The order of the levels of the Cornell potential for bottom–charm mesons

In the continuum in three dimensions, H = −0.4∇² + V(r), in GeV and GeV⁻¹, for a reduced mass of 1.25, with V(r) = −0.6/r + 0.15r. A level's label starts with its number of radial nodes plus one. In what order do the lowest levels come, and how short a proof does each step have?

Bounds are rounded outwards (lower ones down, upper ones up), and each staircase's heights away from the curve that it bounds, sometimes with an extra margin. Gaps between levels come from the printed numbers.

At a fixed energy ε, w = √r times the radial function obeys w″ = Qw in the variable ln r, with Q = (ℓ + ½)² + 2.5r²(V − ε). By Sturm's theorem its zeros count the sector's levels below ε, and raising Q can only remove zeros. So a staircase above Q can prove that one level is below ε, and a staircase below Q that the next is above. The table lists consecutive levels from a validated integration, with the running number of states, not counting spin. It then gives the uncertified kinetic energy, the gap to the next level, between the middles of their intervals and relative to the lower one's kinetic energy, a separating ε, and the fewest steps found for the two staircases, with at most 60 each and round radii.

level | E between | states | ⟨T⟩ | gap | ε | steps
1s | 0.0176 and 0.0177 | 1 | 0.406 | 108% | 0.3 | 5 + 3
1p | 0.4552 and 0.4553 | 4 | 0.331 | 35% | 0.51 | 12 + 19
2s | 0.5712 and 0.5713 | 5 | 0.394 | 34% | 0.67 | 14 + 9
1d | 0.7066 and 0.7067 | 10 | 0.360 | 34% | 0.77 | 9 + 15
2p | 0.8275 and 0.8276 | 13 | 0.409 | 20% | 0.88 | 20 + 11
1f | 0.9076 and 0.9077 | 20 | 0.401 | 5.8% | – | none found
3s | 0.9309 and 0.9310 | 21 | 0.463 | 20% | 0.98 | 38 + 17
2d | 1.0223 and 1.0224 | 26 | 0.444 | 14% | 1.05 | 33 + 8
1g | 1.0835 and 1.0836 | 35 | 0.445 | – | – | –

Two of these pairs of staircases are written out below. On a step of height ±k², let a be k times its length in ln r. Then y = w′/w becomes k(y + k tanh a)/(k + y tanh a) for +k², and k(y − k tan a)/(k + y tan a) for −k². A finite first step starts w at y = k, and the last step adds a zero if it's entered with y < −k. A wall is an infinitely high step, which starts w at zero or ends the count. Each row gives the radius where a step ends, its height (proved in interval arithmetic), a, the new y and the zeros so far. The proof itself uses unrounded a and y.

For 2s < 0.67, Q = 0.025(10 − 60r − 67r² + 15r³), and a staircase above Q must give at least two zeros:
r | height | a | y | zeros
0.18 | 0.26 | – | 0.5099 | 0
0.35 | −0.07 | 0.1759 | 0.3448 | 0
0.51 | −0.46 | 0.2553 | 0.1481 | 0
0.67 | −0.9 | 0.2589 | −0.09906 | 0
0.86 | −1.39 | 0.2943 | −0.4684 | 0
1.1 | −2.04 | 0.3515 | −1.128 | 0
2.25 | −2.92 | 1.223 | 7.122 | 1
2.8 | −7.33 | 0.5921 | 1.914 | 1
3.9 | −8.83 | 0.9846 | −1.300 | 1
4.5 | −6.24 | 0.3575 | −2.772 | 1
5.1 | −1.22 | 0.1382 | −4.494 | 1
5.9 | 10.12 | 0.4635 | −8.026 | 1
7.3 | 45.93 | 1.443 | 33.23 | 2
∞ | wall | – | – | 2

For 1d > 0.67, Q = 0.025(250 − 60r − 67r² + 15r³), and a staircase below Q must give no zeros:
r | height | a | y | zeros
1.3 | 2.29 | – | 1.513 | 0
1.7 | 0.7 | 0.2244 | 1.213 | 0
2.05 | −0.64 | 0.1498 | 0.8892 | 0
2.35 | −1.66 | 0.1760 | 0.5880 | 0
2.7 | −2.63 | 0.2252 | 0.1999 | 0
4.4 | −3.48 | 0.9110 | −1.937 | 0
5.1 | −0.84 | 0.1353 | −2.895 | 0
6.1 | 4.77 | 0.3910 | −4.110 | 0
∞ | 19.89 | – | k ≈ 4.460 | 0

For 1d < 0.77, Q = 0.025(250 − 60r − 77r² + 15r³), and a staircase above Q must give at least one zero:
r | height | a | y | zeros
1.4 | 6.26 | – | 2.502 | 0
1.95 | 1.41 | 0.3935 | 1.647 | 0
2.45 | −1.21 | 0.2511 | 0.9863 | 0
2.95 | −3.46 | 0.3455 | 0.2661 | 0
4.5 | −5.29 | 0.9712 | −2.650 | 0
5.2 | −0.87 | 0.1349 | −4.519 | 0
6.1 | 10.59 | 0.5195 | −8.797 | 0
8 | 63.06 | 2.153 | 13.63 | 1
∞ | wall | – | – | 1

For 2p > 0.77, Q = 0.025(90 − 60r − 77r² + 15r³), and a staircase below Q must give at most one zero:
r | height | a | y | zeros
0.52 | 1 | – | 1.000 | 0
0.72 | 0.3 | 0.1782 | 0.8295 | 0
0.95 | −0.6 | 0.2147 | 0.5355 | 0
1.2 | −1.7 | 0.3046 | 0.1112 | 0
1.4 | −2.6 | 0.2486 | −0.2929 | 0
1.65 | −3.8 | 0.3203 | −0.9888 | 0
1.9 | −5 | 0.3155 | −2.008 | 0
2.3 | −6.9 | 0.5019 | −5.943 | 0
4.7 | −10.7 | 2.338 | −0.8833 | 1
5.2 | −8.4 | 0.2930 | −1.936 | 1
5.7 | −4.9 | 0.2032 | −2.918 | 1
6.3 | 0.6 | 0.07752 | −4.033 | 1
7.1 | 10.1 | 0.3799 | −5.336 | 1
11.5 | 28.7 | 2.584 | −2.587 | 1
∞ | 300.7 | – | k ≈ 17.34 | 1